Electron capture from hydrogen (n = 3) into Ne⁹⁺ (n = 19)

An electron in ℝ³ has H = −½Δ − 10/r_A − 1/r_B in atomic units, with A and B fixed R apart. In ξ = (r_A+r_B)/R and η = (r_B−r_A)/R, the level 20xσ of NeH¹⁰⁺ has axial angular momentum m = 0, one node in ξ and 18 nodes in η, and 21yσ has one more in η (the names are those of the united atom). How close do their energies E come for 90 ≤ R ≤ 110?

Bounds are rounded outwards (lower ones down, upper ones up). Percentages and the tables' bounds on the gap come from the printed numbers.

A's n = 19 parabolic state with n₁ = 1, n₂ = 17 has E ≈ −0.1385 − 1/R − 228/(5R²) − 2123/R³, and B's n = 3 state with n₂ = 1 has E ≈ −1/18 − 10/R + 360/R³. To order 1/R these uncertified curves meet at 9/(539/6498) = 109, and with all their terms at 100. Their combinations have 17 + 1 = 18 or 19 nodes in η.

With E = −2p²/R², 2r_Ar_B(H−E) is the sum of X = −∂(ξ²−1)∂ + p²(ξ²−1) − 11Rξ on ξ > 1 and Y = −∂(1−η²)∂ + p²(1−η²) − 9Rη on |η| < 1. Both levels use X's second eigenvalue α, with Y's 19th or 20th β. Those never coincide, so 20xσ and 21yσ can't cross. As α + β grows with p and vanishes at a level, the level is above a trial energy exactly when α + β > 0 there. On Laguerre and Legendre series, X and Y are diagonal plus a sum of squares. Dropping the squares beyond a cut gives exact floors under α and β, and zeroing the coefficients beyond it gives ceilings.
At R = 98.1 and p = 27.59, 20xσ has α ≤ −978.3 and β ≤ 977.9, so α + β ≤ −0.4, and 21yσ has α ≥ −978.4 and β ≥ 979.0, so α + β ≥ 0.6. In Y, 761.2(1−η²) − 882.9η crests at η = −0.58 with the value 1017.2, 39.3 above 20xσ's β ≈ 977.9, so the electron has to tunnel from B to A.

At 98.1, cuts at N Laguerre and L Legendre terms give:
N | L | 20xσ | 21yσ | apart by at least | time
4 | 36 | [−0.252, −0.155] | [−0.241, −0.146] | overlap | 40 ms
5 | 39 | [−0.224, −0.158] | [−0.208, −0.151] | overlap | 40 ms
5 | 42 | [−0.175, −0.158] | [−0.161, −0.155] | overlap | 40 ms
5 | 46 | [−0.15915, −0.15828] | [−0.15882, −0.15785] | overlap | 50 ms
6 | 50 | [−0.158367, −0.158357] | [−0.157964, −0.157953] | 0.000393 | 50 ms
7 | 54 | [−0.158359, −0.158357] | [−0.157955, −0.157954] | 0.000402 | 50 ms

From 90 to 110 the two trade places. The last column has each one's probability (uncertified) of being on B's side of the crest in Y's potential.
R | 20xσ | 21yσ | gap ≤ | on B
90 | [−0.1678, −0.1677] | [−0.1623, −0.1622] | 0.0056 | 0.96, 0.06
97 | [−0.15942, −0.15941] | [−0.15857, −0.15856] | 0.00086 | 0.90, 0.10
97.7 | [−0.15871, −0.15870] | [−0.15821, −0.15820] | 0.00051 | 0.73, 0.27
98.1 | [−0.1583580, −0.1583579] | [−0.1579542, −0.1579541] | 0.000404 | 0.46, 0.54
98.5 | [−0.15810, −0.15809] | [−0.15763, −0.15762] | 0.00048 | 0.19, 0.81
99.5 | [−0.15763, −0.15762] | [−0.15664, −0.15663] | 0.0010 | 0.03, 0.97
110 | [−0.1543, −0.1542] | [−0.1469, −0.1468] | 0.0075 | <0.01, >0.99

A table says nothing between its rows, but the product RE falls as R grows, by the virial theorem. So on a stretch [x, y] the gap is at least (y × 21yσ's floor at y − x × 20xσ's ceiling at x)/y. For instance,
on [105, 110], (105×0.1556 − 110×0.1469)/110 ≥ 0.00162;
on [102.2, 105], (102.2×0.1566 − 105×0.1513)/105 ≥ 0.00112;
on [100.6, 102.2], (100.6×0.1571 − 102.2×0.154)/102.2 ≥ 0.000640;
on [98.2, 98.34], (98.2×0.15828 − 98.34×0.15777)/98.34 ≥ 0.000284;
on [98.07, 98.2], (98.07×0.15838 − 98.2×0.15788)/98.2 ≥ 0.000290;
on [97.93, 98.07], (97.93×0.15849 − 98.07×0.15798)/98.07 ≥ 0.000283;
on [92.3, 95], (92.3×0.1648 − 95×0.1596)/95 ≥ 0.000516;
on [90, 92.3], (90×0.1677 − 92.3×0.161)/92.3 ≥ 0.00252.
18 stretches prove a gap of at least 0.000250, 33 stretches (2.1 s) prove 0.000370, and 67 stretches (4.3 s) prove 0.000397. So the least gap is in [0.000397, 0.000404], which fixes it to 1.8%; its top end is 0.73% of hydrogen's n = 3 binding energy.

The slopes of the two series differ by 9/R² − 91.2/R³ − 7448/R⁴ = 0.000758 at R = 98.1. With that, Landau–Zener theory (no bound) gives even odds of capture in one passage at the radial speed π(0.000404)²/(2 ln 2 × 0.000758) = 0.00049.